Building the Kantorovich potential of four electrons on 7 sites of a simple cubic lattice

A finite lattice model has four electrons, at most one per site. The sites are A (1,0,0), B (0,1,0), C (1,1,0), D (0,1,1), E (1,1,1), F (1,1,2), G (0,1,3). The Coulomb pair energy 36/r is rounded to w = 36, 25, 21, 18, 16, 12, 11, 11 at squared distances r² = 1, 2, 3, 4, 5, 9, 10, 11. The mean occupations are ρ = A 0.4, B 0.5, C 0.6, D 0.9, E 0.9, F 0.6, G 0.1. A plan is a mixture of configurations (lists of occupied sites) with these means, and V is the least mean repulsion of any plan. No quantum state with these occupations has less.

The pair energies are
   B  C  D  E  F  G
A 25 36 21 25 16 11
B    36 36 25 16 12
C       25 36 18 11
D          36 25 18
E             36 16
F                25

Given any potential u on the sites, call a configuration's repulsion minus its sum of u its net energy. If c is the lowest of the 35 net energies, averaging gives V ≥ c + Σ u_i ρ_i. Start from the Hartree potential Σ_{j≠i} w_ij ρ_j, rounded: u = A 86, B 97, C 99, D 91, E 100, F 83, G 63. The lowest is ABEG, with c = 114 − 86 − 97 − 100 − 63 = −232, so V ≥ −232 + 370.3 = 138.3.

If every lowest configuration has at most k electrons in a set S, but ρ(S) > k, raising u on S by δ gains δ(ρ(S) − k), until a fuller configuration ties. Each step scans many sets for an S with a large gain. It lists the configurations that are lowest, then one that ties with them soonest and its present net energy.
1. S = DE has ρ = 1.8 but gets 1 from ABEG. ADEG has 2 there, at 127 − 86 − 91 − 100 − 63 = −213, so δ = 19. Now u = (86, 97, 99, 110, 119, 83, 63), c = −251, V ≥ 153.5.
2. S = ABCDF has ρ = 3 but gets 2 from ABEG, ADEG. ABDE has 3 there, at 168 − 86 − 97 − 110 − 119 = −244, so δ = 7. Now u = (93, 104, 106, 117, 119, 90, 63), c = −265, V ≥ 160.5.
3. S = DEF has ρ = 2.4 but gets at most 2 from ABDE, ABDF, ABEG, ACDF, ADEG. ADEF has 3 there, at 159 − 93 − 117 − 119 − 90 = −260, so δ = 5. Now u = (93, 104, 106, 122, 124, 95, 63), c = −275, V ≥ 162.5.
4. S = BCDEF has ρ = 3.5 but gets at most 3 from ABDE, ABDF, ACDF, ADEF, ADEG. BCDF has 4 there, at 156 − 104 − 106 − 122 − 95 = −271, so δ = 4. Now u = (93, 108, 110, 126, 128, 99, 63), c = −287, V ≥ 164.5.
5. S = G has ρ = 0.1 but gets none from ABDE, ABDF, ACDF, ADEF, BCDF, BDEF, CDEF. CDEG has 1 there, at 142 − 110 − 126 − 128 − 63 = −285, so δ = 2. Now u = (93, 108, 110, 126, 128, 99, 65), c = −287, V ≥ 164.7.
6. S = ABCEFG has ρ = 3.1 but gets 3 from ABDE, ABDF, ACDF, ADEF, BCDF, BDEF, CDEF, CDEG. ABEF has 4 there, at 143 − 93 − 108 − 128 − 99 = −285, so δ = 2. Now u = (95, 110, 112, 126, 130, 101, 67), c = −293, V ≥ 164.9.

The lowest configurations can now be mixed into ρ, and such a plan attains the bound:
probability | configuration | repulsion | sum of u
0.4 | CDEF | 25 + 36 + 18 + 36 + 25 + 36 = 176 | 469
0.3 | ABDE | 25 + 21 + 25 + 36 + 25 + 36 = 168 | 461
0.1 | ABEF | 25 + 25 + 16 + 25 + 16 + 36 = 143 | 436
0.1 | BCDF | 36 + 36 + 16 + 25 + 18 + 25 = 156 | 449
0.1 | CDEG | 25 + 36 + 11 + 36 + 18 + 16 = 142 | 435
Hence V = 0.4·176 + 0.3·168 + 0.1·143 + 0.1·156 + 0.1·142 = 164.9, which is 19.97 below the mean field, Σ_{i<j} w_ij ρ_i ρ_j = 184.87. Relative to that 19.97, the gap was 133% initially, 57% after step 1, 12% after step 3 and 1.0% after step 5.